Raising a lower bound for paired electrons, a few operators at a time: one C=Se bond and two lone pairs of selenoformaldehyde with its C–Se bond stretched to 2.05 Å

Selenoformaldehyde (CH₂Se, SMILES C=[Se]), with its C–Se bond stretched from 1.74 to 2.05 Å. It lies in the yz plane. We keep 8 electrons in 6 localized RHF/def2-SVP orbitals, and freeze the other 34. Filled in the mean field: 1 = σ(C–Se), 2 = s(Se), 3 = πx(C–Se), 4 = py(Se). Empty: 5 = πx*(C–Se), 6 = σ*(C–Se).

We keep only the states in which every orbital is empty or holds a pair (seniority zero), so that each orbital is a pseudospin. Let b_p remove the pair from orbital p, and n_p = b_p†b_p. Operators on different orbitals commute, b_p b_p = 0 and b_p b_p† = 1 − n_p. Then H = Σ ε_p n_p + Σ_(p<q) [V_pq n_p n_q + K_pq (b_p†b_q + b_q†b_p)], where ε is the energy of a pair, V the repulsion of two pairs and K the exchange integral. It is defined by these rounded values, in millihartree, and any others are zero.
ε1 = −5767, ε2 = −6049, ε3 = −5025, ε4 = −5154, ε5 = −4413, ε6 = −4832
V12 = 1233, V13 = 1413, V14 = 1273, V15 = 1634, V16 = 1635, V23 = 1299, V24 = 1519, V25 = 1071, V26 = 1357, V34 = 1278, V35 = 1156, V36 = 1379, V45 = 1081, V46 = 1337, V56 = 1489
K12 = 20, K13 = 33, K14 = 15, K15 = 25, K16 = 122, K23 = 56, K24 = 90, K25 = 31, K26 = 56, K34 = 17, K35 = 108, K36 = 19, K45 = 8, K46 = 19, K56 = 24

E₀ is the lowest energy of this H for 4 pairs. Leaving out states can only raise the energy, so a lower bound for this H is not one for the whole active space. ⟨H⟩ is linear in the moments, the expectation values of normal-ordered products. As H is real, we can take the state to be real, so that a product and its adjoint have the same moment. Minimizing ⟨H⟩ over all values of the moments that meet a chosen set of necessary conditions is a semidefinite program, and gives a lower bound (the moment or sum-of-squares hierarchy, or bootstrap).

The conditions that we impose are:
- Products of occupations have the moments of some probability distribution over determinants with 4 pairs. Any other moment has the box bounds ±0.5.
- The square O†O has ⟨O†O⟩ ≥ 0 for every real combination O of the operators in a chosen basis, so that their moment matrix ⟨A†B⟩ is positive semidefinite. The basis can hold products of b, b† and n on up to two orbitals. The matrix has a block for each change in the number of pairs: b (with nb), b† (with nb†), b†b (with 1, n and nn), bb and b†b†. A moment enters the program when it first appears in H or in a condition, so a larger basis can bring new unknowns. So we test a candidate on the known part of its matrix, leaving out the operators whose products with it are new moments.

This H is small enough to diagonalize, so we do that first. To make a trial state, we take the main kets of the exact lowest state, and optimize and round their amplitudes. This trial state, which we don't normalize, gives an upper bound. Its kets list the orbitals that hold a pair.
ψ = 200|1 2 3 4⟩ − 49|1 2 4 5⟩ − 22|2 3 4 6⟩ − 7|1 3 4 6⟩ + 6|2 4 5 6⟩ − 4|2 3 4 5⟩ − 4|1 2 3 6⟩ − 3|1 2 4 6⟩ − 2|1 3 4 5⟩ + 2|1 4 5 6⟩
Its energy is U ≈ −14023.044, and its correlation energy, counted from its first ket, is 43. The orbitals hold 1.98, 2.00, 1.89, 2.00, 0.11 and 0.03 electrons, each rounded separately. By the gap we mean U minus the lower bound, and by a gain or loss a rise or fall of the lower bound. We also use E₀ to judge our progress and decide when to stop.

We start with these operators in the basis:
Block b†: b1†, b2†, b3†, b4†, b5†, b6†
The bound is then −14045.20.

At each step we look for single operators or small groups that would rule out the current minimizer, and shortlist them, mainly by cheap estimates that use ψ. We try each candidate by solving again, and keep the one that raises the bound most per operator. Those that we show or work through are picked afterwards: the winner, and a sample that favours large gains and violations. Choices are made before rounding, and ties or very near ties are broken arbitrarily. Gains, losses and computed bounds follow from the rounded gaps, so a very small gain or loss shows as zero. Moments, matrix entries, weights and other diagnostics are each rounded from unrounded values, so they can disagree in the last digits, or show as zero when small. Numbers are computed in floating point unless they are called proved. Proved bounds are rounded outwards, and the windows between them come from the printed numbers, as do percentages. By the minimizer we mean the optimal moments, taken near their analytic centre if they aren't unique.

The dual solution is a certificate: it writes ⟨H⟩ as the bound plus nonnegative terms, such as weighted squares. A term's slack is its value in ψ, so the slacks add up to the gap and show where the bound, or ψ, falls short. In a tight certificate, an operator's square can therefore have a large weight only if the operator nearly annihilates ψ. A certificate's split into squares isn't unique, so squares that we quote in different places can come from different splits.

Step 1. The gap is 22.16. We try 12 candidates, and show 7.
Terms with most slack, taking at most one from each block: 32(0.5 + ⟨b5†b6⟩) has 16; 340⟨n2n3n4n6⟩ has 3.8.
(a) The minimizer has ⟨b5†b6⟩ = −0.5 (0.01 in ψ; coefficient 48 in ⟨H⟩, counting every term with this moment), ⟨n5⟩ = 0.07, ⟨n6⟩ = 0 and ⟨n5n6⟩ = 0. For O = b5†b6 + 0.9 n5,
⟨O†O⟩ = [⟨n6⟩ − ⟨n5n6⟩] + 0.81⟨n5⟩ + 1.8⟨b5†b6⟩ = 0.00 + 0.06 − 0.90 = −0.84, against 0.070 in ψ.
Adding n5 and b5†b6 would constrain ⟨b5†b6⟩, whose box-bound term has slack 16.2. They gain 15.74.
(b) For O = n6b5† + 0.4 b6†,
⟨O†O⟩ = [⟨n6⟩ − ⟨n5n6⟩] + 0.16[1 − ⟨n6⟩] + 0.8⟨b5†b6⟩ = 0.00 + 0.16 − 0.40 = −0.24, against 0.18 in ψ.
Adding n6b5† would bring in 4 new moments, and constrain ⟨b5†b6⟩, whose box-bound term has slack 16.2. It gains 13.79.
(c) For O = n6b5† + 0.9 n5b6†,
⟨O†O⟩ = [⟨n6⟩ − ⟨n5n6⟩] + 0.81[⟨n5⟩ − ⟨n5n6⟩] + 1.8⟨b5†b6⟩ = 0.00 + 0.06 − 0.90 = −0.84, against 0.069 in ψ.
Adding n5b6† and n6b5† would bring in 8 new moments, and constrain ⟨b5†b6⟩, whose box-bound term has slack 16.2. They gain 15.74, and separately they gain 7.15 and 13.79.
Gains from other candidates: the constant, b6†b5 and n6 → 15.74; b6†b5 and n6 → 15.74; b5 and b6 → 15.74; n6b1† → 3.46.
We keep n6b5†.

Step 2. The gap is 8.37. We try 19 candidates, and show 7.
(a) The minimizer has ⟨n1n6⟩ = 0.017 (0.002 in ψ), ⟨b1†b6⟩ = −0.15 (−0.11 in ψ; coefficient 244 in ⟨H⟩) and ⟨n6⟩ = 0.017. For O = n6b1† + 0.1 b6†,
⟨O†O⟩ = [⟨n6⟩ − ⟨n1n6⟩] + 0.01[1 − ⟨n6⟩] + 0.2⟨b1†b6⟩ = 0.000 + 0.010 − 0.030 = −0.020, against 0.0001 in ψ.
Adding n6b1† would bring in the new moments ⟨n6b1†b2⟩, ⟨n6b1†b3⟩ and ⟨n6b1†b4⟩. It gains 3.80.
(b) The minimizer has ⟨n6b1†b5⟩ = 0.020 (0.000 in ψ; coefficient 0 in ⟨H⟩) and ⟨n5n6⟩ = 0. For O = b5b6 − 0.7 b1b6,
⟨O†O⟩ = ⟨n5n6⟩ + 0.49⟨n1n6⟩ − 1.4⟨n6b1†b5⟩ = 0.0000 + 0.0083 − 0.0280 = −0.0197, against 0.0024 in ψ.
Adding b1b6 and b5b6 gains 2.14.
Gains from other candidates: the constant and b1†b6 → 3.73; b3, b5 and b6 → 2.29; n6b1 and n6b5 → 2.14; n5b3† → 0.84; n5b6† → 1.95.
We keep n6b1†. To see why n6b1† and b6† go together, note that n6b1†|2 3 4 6⟩ = b6†|1 2 3 4⟩. These kets have amplitudes −22 and 200 in ψ, so they cancel in n6b1† + 0.11 b6†. Its square averages to 0.00001 in ψ, against 0.012 for n6b1† alone. The new certificate has n6b1† in the square of n6b1† − 0.44 b1† + 0.07 b6† + …, with weight 1757, and its cross terms with n6b1† supply 239 of the coefficient 244 of ⟨b1†b6⟩ in ⟨H⟩.

Step 3. The gap is 4.57. We try 18 candidates, and show 7.
Terms with most slack: the square of n6b5† + 0.47 n6b1† + 0.26 b3† + 0.24 b2† + … with weight 112 has 4.2.
(a) The minimizer has ⟨b5†b6⟩ = −0.14 (0.01 in ψ; coefficient 48 in ⟨H⟩), ⟨n5⟩ = 0.05, ⟨n6⟩ = 0.02 and ⟨n5n6⟩ = 0.00. For O = n6b5† + 0.9 n5b6†,
⟨O†O⟩ = [⟨n6⟩ − ⟨n5n6⟩] + 0.81[⟨n5⟩ − ⟨n5n6⟩] + 1.8⟨b5†b6⟩ = 0.020 + 0.041 − 0.252 = −0.191, against 0.069 in ψ.
Adding n5b6† would bring in 4 new moments. It gains 2.25.
(b) The minimizer has ⟨n3⟩ = 0.94, ⟨n3n6⟩ = 0.01, ⟨b3†b5⟩ = −0.23, ⟨b3†b6⟩ = 0.01 and ⟨n6b3†b5⟩ = 0.00. For O = b6†b5 + 0.9 n6 + 0.2 b6†b3,
⟨O†O⟩ = [⟨n5⟩ − ⟨n5n6⟩] + 0.81⟨n6⟩ + 0.04[⟨n3⟩ − ⟨n3n6⟩] + 1.8⟨b5†b6⟩ + 0.4[⟨b3†b5⟩ − ⟨n6b3†b5⟩] + 0.36⟨b3†b6⟩ = 0.05 + 0.02 + 0.04 − 0.25 − 0.09 + 0.00 = −0.23, against 0.019 in ψ.
Adding b6†b3, b6†b5 and n6 gains 3.48.
Gains from other candidates: n5 and b5†b6 → 2.22; b3, b5 and b6 → 2.32; b5 and b6 → 1.47; n5b1† → 0.06; n6b3† → 0.10.
We keep n5b6†. The new certificate has n5b6† in the square of n6b5† + 0.15 n5b6†, with weight 109, and its cross terms with n5b6† supply 33 of the coefficient 48 of ⟨b5†b6⟩ in ⟨H⟩.

Step 4. The gap is 2.320. We try 20 candidates, and show 8.
Terms with most slack: the square of n6b5† + 0.32 n6b1† + 0.23 b2† + 0.17 b4† + … with weight 107 has 1.8.
(a) The minimizer has ⟨n1n5⟩ = 0.047 (0.056 in ψ), ⟨n5⟩ = 0.0604 (0.0572 in ψ), ⟨n1⟩ = 0.985, ⟨n6⟩ = 0.01, ⟨n5n6⟩ = 0.01, ⟨b1†b6⟩ = −0.118 and ⟨n5b1†b6⟩ = −0.006. For O = b1†b5† + 0.1 b5†b6†,
⟨O†O⟩ = [1 − ⟨n1⟩ − ⟨n5⟩ + ⟨n1n5⟩] + 0.01[1 − ⟨n5⟩ − ⟨n6⟩ + ⟨n5n6⟩] + 0.2[⟨b1†b6⟩ − ⟨n5b1†b6⟩] = 0.0016 + 0.0094 − 0.0224 = −0.0114, against 0.0001 in ψ.
Adding b1†b5† and b5†b6† gains 0.745.
(b) The minimizer has ⟨n1n5⟩ = 0.0468 (0.056 in ψ). For O = b1† − 0.6 n5b1† + 0.1 b6†,
⟨O†O⟩ = [1 − ⟨n1⟩] + 0.36[⟨n5⟩ − ⟨n1n5⟩] + 0.01[1 − ⟨n6⟩] − 1.2[⟨n5⟩ − ⟨n1n5⟩] + 0.2⟨b1†b6⟩ − 0.12⟨n5b1†b6⟩ = 0.0150 + 0.0049 + 0.0099 − 0.0163 − 0.0236 + 0.0007 = −0.0094, against 0.0003 in ψ.
Adding n5b1† would bring in the new moments ⟨n5b1†b2⟩, ⟨n5b1†b3⟩ and ⟨n5b1†b4⟩. It gains 0.745.
Gains from other candidates: b5†b1, n5 and b5†b6 → 1.392; b5†b1 and b5†b6 → 0.629; b1, b6 and n5b6 → 0.590; n1b2† → 0.145; n1b4† → 0.054; n6b3† → 0.405.
We keep n5b1†.

Step 5. The gap is 1.575. We try 15 candidates, and show 8.
(a) The minimizer has ⟨n6b1†b5⟩ = 0.0035 (0.000 in ψ; coefficient 0 in ⟨H⟩), ⟨n1n5⟩ = 0.0602 (0.056 in ψ), ⟨n1⟩ = 0.9868, ⟨n5⟩ = 0.0617, ⟨n6⟩ = 0.0127, ⟨n1n6⟩ = 0, ⟨n5n6⟩ = 0.0011 and ⟨n1n5n6⟩ = 0. For O = n5b1† − 0.8 n6b5† + 0.6 b5† − 0.6 n1b5†,
⟨O†O⟩ = [⟨n5⟩ − ⟨n1n5⟩] + 0.64[⟨n6⟩ − ⟨n5n6⟩] + 0.36[1 − ⟨n5⟩] + 0.36[⟨n1⟩ − ⟨n1n5⟩] − 1.6⟨n6b1†b5⟩ − 0.96[⟨n6⟩ − ⟨n5n6⟩] + 0.96[⟨n1n6⟩ − ⟨n1n5n6⟩] − 0.72[⟨n1⟩ − ⟨n1n5⟩] = 0.6803 (diagonal) − 0.6839 (cross terms) = −0.0036, against 0.0034 in ψ.
Adding n1b5† would bring in 4 new moments. It gains 0.472.
(b) The minimizer has ⟨n1n2⟩ = 0.9867 and ⟨b1†b2⟩ = 0.0040. For O = n1b2† − 0.3 b1†,
⟨O†O⟩ = [⟨n1⟩ − ⟨n1n2⟩] + 0.09[1 − ⟨n1⟩] − 0.6⟨b1†b2⟩ = 0.00010 + 0.00119 − 0.00240 = −0.00111, against 0.00002 in ψ.
Adding n1b2† would bring in 6 new moments. It gains 0.071.
Gains from other candidates: b5†b3, n5 and b5†b6 → 0.854; b6†b3, b6†b5 and n6 → 0.867; n6b1 and n6b5 → 0.472; n5b3† → 0.062; n6b4† → 0.030; b1b6 and b5b6 → 0.472.
We keep n1b5†. Note that n1b5†|1 2 3 4⟩ = b5†|1 2 3 4⟩. So this ket of ψ is annihilated by n1b5† − b5†. Its square averages to 0.011 in ψ, against 0.93 for n1b5† alone. The new certificate has n1b5† in the square of b1† − n5b1† − n6b1† − 0.85 b5† + 0.85 n1b5† + …, with weight 121.

Step 6. The gap is 1.103. We try 17 candidates, and show 7.
(a) The minimizer has ⟨b5†b6⟩ = −0.019 (0.006 in ψ; coefficient 48 in ⟨H⟩), ⟨n3⟩ = 0.94, ⟨n5⟩ = 0.060, ⟨n6⟩ = 0.013, ⟨n3n5⟩ = 0.00, ⟨n5n6⟩ = 0.001, ⟨b3†b5⟩ = −0.232, ⟨b3†b6⟩ = −0.025 and ⟨n5b3†b6⟩ = 0.003. For O = n5 + 0.8 b5†b6 + 0.3 b5†b3,
⟨O†O⟩ = ⟨n5⟩ + 0.64[⟨n6⟩ − ⟨n5n6⟩] + 0.09[⟨n3⟩ − ⟨n3n5⟩] + 1.6⟨b5†b6⟩ + 0.6⟨b3†b5⟩ + 0.48[⟨b3†b6⟩ − ⟨n5b3†b6⟩] = 0.060 + 0.008 + 0.085 − 0.030 − 0.139 − 0.013 = −0.029, against 0.014 in ψ.
Adding b5†b3, n5 and b5†b6 gains 0.382.
(b) The minimizer has ⟨n1⟩ = 0.9875, ⟨n1n2⟩ = 0.9870 and ⟨b1†b2⟩ = 0.0040. For O = n1b2† − 0.3 b1†,
⟨O†O⟩ = [⟨n1⟩ − ⟨n1n2⟩] + 0.09[1 − ⟨n1⟩] − 0.6⟨b1†b2⟩ = 0.00050 + 0.00113 − 0.00240 = −0.00077, against 0.000020 in ψ.
Adding n1b2† would bring in 5 new moments. It gains 0.024.
Gains from other candidates: n1b6† → 0.131; b6†b3, b6†b5 and n6 → 0.395; b3, b5 and b6 → 0.377; b1b6, b3b6 and b5b6 → 0.172; b1†b5†, b1†b6† and b5†b6† → 0.289.
We keep n1b6†. Note that n1b6†|1 2 3 4⟩ = b6†|1 2 3 4⟩. So this ket of ψ is annihilated by n1b6† − b6†. Its square averages to less than 0.001 in ψ, against 1.0 for n1b6† alone. The new certificate has n1b6† in the square of b1† − n5b1† − n6b1† + 0.86 b6† − 0.86 n1b6† + …, with weight 139.

In tables, O combines the new operators, and perhaps some already in the basis, so that its square has a negative average at the minimizer.

Step 7. The gap is 0.972. We try 15 candidates, and show 7.
The off-diagonal moments that lower the minimizer's energy most, relative to ψ, are ⟨b5†b6⟩ = −0.010 (0.006 in ψ; coefficient 48 in ⟨H⟩), ⟨b3†b6⟩ = −0.027 (−0.015 in ψ; coefficient 38 in ⟨H⟩), ⟨b4†b6⟩ = −0.026 (−0.019 in ψ; coefficient 38 in ⟨H⟩) and ⟨b3†b5⟩ = −0.2323 (−0.2312 in ψ; coefficient 216 in ⟨H⟩).
add | O | ⟨O†O⟩ | in ψ | gain
b6†b3, b6†b5, n1n6 | n1n6 + 0.9 b6†b5 + 0.3 b6†b3 | −0.023 | 0.0064 | 0.400
b3, b5, n1b6 | n1b6 + 0.9 b5 + 0.2 b3 | −0.022 | 0.0038 | 0.397
b3, n1b5, n1b6 | n1b6 + 0.9 n1b5 + 0.2 b3 | −0.022 | 0.0039 | 0.397
n1b3, n1b5, n1b6 | n1b6 + 0.9 n1b5 + 0.3 n1b3 | −0.023 | 0.0061 | 0.402
n5b2† | b2† − 0.6 n5b2† + 0.03 b6† | −0.00061 | 0.000049 | 0.023
b1b3, b1b5, b1b6 | b1b6 + 0.9 b1b5 + 0.3 b1b3 | −0.023 | 0.0061 | 0.402
b1†b5†, b1†b6†, b5†b6† | b1†b5† + b1†b6† + 0.1 b5†b6† | −0.0086 | 0.00084 | 0.158
We keep n1b3, n1b5 and n1b6. The new certificate has n1b3 in the square of n1b6 + 0.2 n1b5 + 0.07 n1b3, with weight 87.

Step 8. The gap is 0.570. We try 19 candidates, and show 12.
Terms with most slack: the square of b6† − 0.97 n1b6† + 0.78 b2† + 0.22 b4† + … with weight 86 has 0.16; the square of n1b6 + 0.2 n1b5 + 0.07 n1b3 with weight 87 has 0.15; 128⟨n2n4n5n6⟩ has 0.11.
(a) The minimizer has ⟨n1⟩ = 0.9873, ⟨n1n2⟩ = 0.9870, ⟨n2n6⟩ = 0.011 and ⟨n6b1†b2⟩ = 0.0038. For O = b2†b1 − 0.3 n2n6,
⟨O†O⟩ = [⟨n1⟩ − ⟨n1n2⟩] + 0.09⟨n2n6⟩ − 0.6⟨n6b1†b2⟩ = 0.00030 + 0.00099 − 0.00228 = −0.00099, against 0.00015 in ψ.
Adding b2†b1 and n2n6 gains 0.059.
(b) The minimizer has ⟨b1†b2⟩ = 0.0041. For O = n1b2† − 0.3 b1†,
⟨O†O⟩ = [⟨n1⟩ − ⟨n1n2⟩] + 0.09[1 − ⟨n1⟩] − 0.6⟨b1†b2⟩ = 0.00030 + 0.00114 − 0.00246 = −0.00102, against 0.00002 in ψ.
Adding n1b2† would bring in 4 new moments. It gains 0.074.
(c) For A = b3†, B = n1b3† and C = b5†,
⟨A†A⟩ = 1 − ⟨n3⟩ = 0.05706
⟨A†B⟩ = ⟨n1⟩ − ⟨n1n3⟩ = 0.05706, ⟨B†B⟩ = ⟨n1⟩ − ⟨n1n3⟩ = 0.0571
⟨A†C⟩ = ⟨b3†b5⟩ = −0.2312, ⟨B†C⟩ = ⟨n1b3†b5⟩ = −0.2285, ⟨C†C⟩ = 1 − ⟨n5⟩ = 0.941
So O = A − 0.5B + 0.12C has ⟨O†O⟩ = −0.00024, against 0.00033 in ψ.
Adding n1b3† would bring in 4 new moments. It gains 0.067.
Gains from other candidates: b2†b1, b5†b1 and b6†b1 → 0.074; b2 → 0.071; b2, b4 and b6 → 0.161; b4 → 0.019; n1b2 → 0.073; n5b2† → 0.065; n6b3† → 0.060; n5b4† → 0.009; b1†b5†, b1†b6† and b5†b6† → 0.159.
We keep n1b2†. Note that n1b2†|1 3 4 6⟩ = n1b6†|1 2 3 4⟩. These kets have amplitudes −7 and 200 in ψ, so they cancel in n1b2† + 0.035 n1b6†. Its square averages to 0.000095 in ψ, against 0.0013 for n1b2† alone. The new certificate has n1b2† in the square of n1b2† − 0.48 b2† + 0.04 n1b6† + 0.005 b1† + …, with weight 2768, and its cross terms with n1b2† supply 26 of the coefficient 40 of ⟨b1†b2⟩ in ⟨H⟩.

Step 9. The gap is 0.496. We try 19 candidates, and show 11.
(a) The minimizer has ⟨n6b1†b4⟩ = 0.0032 (0.0020 in ψ; coefficient 0 in ⟨H⟩), ⟨n1⟩ = 0.9875, ⟨n6⟩ = 0.013 and ⟨n1n4⟩ = 0.9875. For O = b4†b1 − 0.2 n6,
⟨O†O⟩ = [⟨n1⟩ − ⟨n1n4⟩] + 0.04⟨n6⟩ − 0.4⟨n6b1†b4⟩ = 0.00000 + 0.00052 − 0.00128 = −0.00076, against 0.00011 in ψ.
Adding b4†b1 and n6 gains 0.071.
(b) The minimizer has ⟨n1n6⟩ = 0.0005 (0.0018 in ψ), ⟨n1n2⟩ = 0.99, ⟨n1n3⟩ = 0.93, ⟨n1b2†b3⟩ = 0.00, ⟨n1b2†b6⟩ = −0.034 and ⟨n1b3†b6⟩ = −0.018. For O = n1b6 + 0.03 n1b2 + 0.02 n1b3,
⟨O†O⟩ = ⟨n1n6⟩ + 0.0009⟨n1n2⟩ + 0.0004⟨n1n3⟩ + 0.06⟨n1b2†b6⟩ + 0.04⟨n1b3†b6⟩ + 0.0012⟨n1b2†b3⟩ = 0.00050 + 0.00089 + 0.00037 − 0.00204 − 0.00072 + 0.00000 = −0.00100, against 0.00043 in ψ.
Adding n1b2 gains 0.089.
Gains from other candidates: b4 → 0.012; n1b4† → 0.076; n4b1† → 0.023; n5b2† → 0.012; n6b2† → 0.015; n6b3† → 0.052; n5b4† → 0.086; b1†b5†, b1†b6† and b5†b6† → 0.158; b1†b5† and b4†b5† → 0.086.
We keep n1b2. Note that n1b6|1 3 4 6⟩ = n1b2|1 2 3 4⟩. These kets have amplitudes −7 and 200 in ψ, so they cancel in n1b6 + 0.035 n1b2. Its square averages to 0.00058 in ψ, against 0.0018 for n1b6 alone. The new certificate has n1b2 in the square of n1b6 + 0.15 n1b5 + 0.06 n1b3 + 0.03 n1b2, with weight 117.

Steps 10 to 12, showing only what we keep:
step | gap | add | O | ⟨O†O⟩ | in ψ | gain
10 | 0.407 | n1b4 | n1b6 + 0.03 n1b2 + 0.03 n1b4 | −0.00056 | 0.00039 | 0.078
11 | 0.329 | n1b3† | b4† − 0.7 n1b3† | −0.076 | 0.027 | 0.058
12 | 0.271 | b1†b5†, b1†b6†, b5†b6† | b1†b5† + b1†b6† + 0.1 b5†b6† | −0.0087 | 0.00084 | 0.155

With 16 operators added, the bound is −14023.160 and the gap is 0.116. We stop here, because little is left to gain in this way.

Gains from completing one block: b†b → 0.052; b → 0.052; b† → 0.051; bb → 0.031; b†b† → 0.010.
Putting every allowed operator into the basis would leave a gap of 0.064.

To see which of the first 11 choices still matter, we take each out of the final basis in turn:
operators | gain when added | loss if removed now
n6b5† | 13.79 | 0.000
n6b1† | 3.80 | 0.131
n5b6† | 2.25 | 0.022
n5b1† | 0.745 | 0.000
n1b5† | 0.472 | 0.022
n1b6† | 0.131 | 0.095
n1b3, n1b5, n1b6 | 0.402 | 0.625
n1b2† | 0.074 | 0.098
n1b2 | 0.089 | 0.143
n1b4 | 0.078 | 0.095
n1b3† | 0.058 | 0.058

A cheaper search takes the candidate with the highest score per operator at each step, without trying the others. Let −v be the lowest eigenvalue that the candidate's block would have at the minimizer, and s the average in ψ of that eigenvector's square. From the same start, each score picks up to 13 operators, and stops sooner if it finds no candidate that fits. These are its picks, and the gap after each:
By the violation v: n5b6† and n6b5† → 6.42; n6b1† → 2.320; n5b1† → 1.575; b5†b3, n5 and b5†b6 → 0.721; b5†b1 → 0.454; b3†b6 → 0.379; n1b2† → 0.301; n6b2† → 0.267; the constant and b1†b6 → 0.199.
By the relative violation v/(v + s): n6b1† → 18.70; n2b1† → 18.65; n2b6† → 18.55; n6b2† → 18.51; n1b4† → 18.45; n6b4† → 18.42; n6b3† → 18.42; n6b5† → 4.38; n5b6† → 1.434; n5b1† → 1.352; n5b2† → 1.342; n3b6† → 1.180; n1b6† → 1.175.
By their product v²/(v + s): n5b6† and n6b5† → 6.42; n6b1† → 2.320; n5b1† → 1.575; b5†b3, n5 and b5†b6 → 0.721; b5†b1 → 0.454; b3†b6 → 0.379; n1b2† → 0.301; n6b2† → 0.267; the constant and b1†b6 → 0.199.
The search above left 0.271 after 13 operators.

For a proof in whole numbers, we take the conditions that we chose, and leave out operators or split blocks wherever that loses little. We then search for whole numbers near their sum-of-squares certificate for 20⟨H⟩, by lattice reduction and simulated annealing. Each Gram matrix Z below is given by its lower triangle. It is positive semidefinite, since in Gaussian elimination every pivot is positive, and so Σ Z_AB ⟨A†B⟩ ≥ 0.

n1b6: 8869
n1b5: 394 6467
n1b3: 233 1596 396
n1b2: 284 88 26 10
n1b4: 207 40 13 7 5
Pivots: 8869, 6449, 0.04, 0.02, 0.01

n1b2†: 41900
b2†: −21035 21905
b1†: 257 143 14777
n1b3†: 1899 −967 634 10145
b3†: −958 1120 26 −8001 8076
b4†: −7 1800 300 −13 340 3773
n6b1†: 0 0 2384 0 0 0 882
n1b5†: 1021 −563 442 2684 −2139 −40 49 732
n1b6†: 1684 −1037 2018 476 −364 −207 381 155 647
b5†: −546 620 10 −2141 2160 160 −1 −586 −82 592
b6†: −931 1120 −117 −345 380 380 −26 −79 −366 89 365
n5b6†: 0 0 155 0 0 0 29 3 23 0 −3 2
Pivots: 41900, 11345, 14769, 10033, 1706, 3455, 492, 9.1, 160, 0.04, 0.01, 0.07

b1†b5†: 1620
b1†b6†: 391 388
b5†b6†: 184 48 21
Pivots: 1620, 294, 0.06

Subtract the averages of all these from 20⟨H⟩. For example, these coefficients of 20⟨H⟩ split as follows:
⟨b1†b3⟩: 1320 = 1320 (b†)
⟨b1†b5⟩: 1000 = 904 (b†) + 96 (b†b†)
⟨b1†b6⟩: 4880 = 4512 (b†) + 368 (b†b†)
⟨b2†b3⟩: 2240 = 2240 (b†)
⟨b2†b5⟩: 1240 = 1240 (b†)
⟨b2†b6⟩: 2240 = 2240 (b†)
⟨b3†b5⟩: 4320 = 4320 (b†)
⟨b3†b6⟩: 760 = 760 (b†)
⟨b4†b6⟩: 760 = 760 (b†)
The part of the remainder that has only occupations is −51517 − 92003⟨n1⟩ − 99075⟨n2⟩ − 92424⟨n3⟩ − 99307⟨n4⟩ − 86023⟨n5⟩ − 101516⟨n6⟩ + 24480⟨n1n2⟩ + 22007⟨n1n3⟩ + 25455⟨n1n4⟩ + 24107⟨n1n5⟩ + 29008⟨n1n6⟩ + 25980⟨n2n3⟩ + 30380⟨n2n4⟩ + 21420⟨n2n5⟩ + 27140⟨n2n6⟩ + 25560⟨n3n4⟩ + 23120⟨n3n5⟩ + 27580⟨n3n6⟩ + 21620⟨n4n5⟩ + 26740⟨n4n6⟩ + 29755⟨n5n6⟩ + 46⟨n1n5n6⟩.
Its lowest values on determinants are −280464 on n1n2n3n4, −280463 on n1n2n4n5, −280459 on n2n3n4n6, −280417 on n1n3n4n6, −280383 on n2n4n5n6 and −280340 on n1n2n3n6.
Every other moment cancels.
So E₀ ≥ −280464/20. The computed bound was −14023.160, so this shorter proof gives up 0.040.

With the trial state, we have proved −14023.200 ≤ E₀ ≤ −14023.044, a window of 0.156, or 0.36% of ψ's correlation energy. Our earlier diagonalization gave E₀ ≈ −14023.108, so the lower bound is off by 0.092 and the upper by 0.064.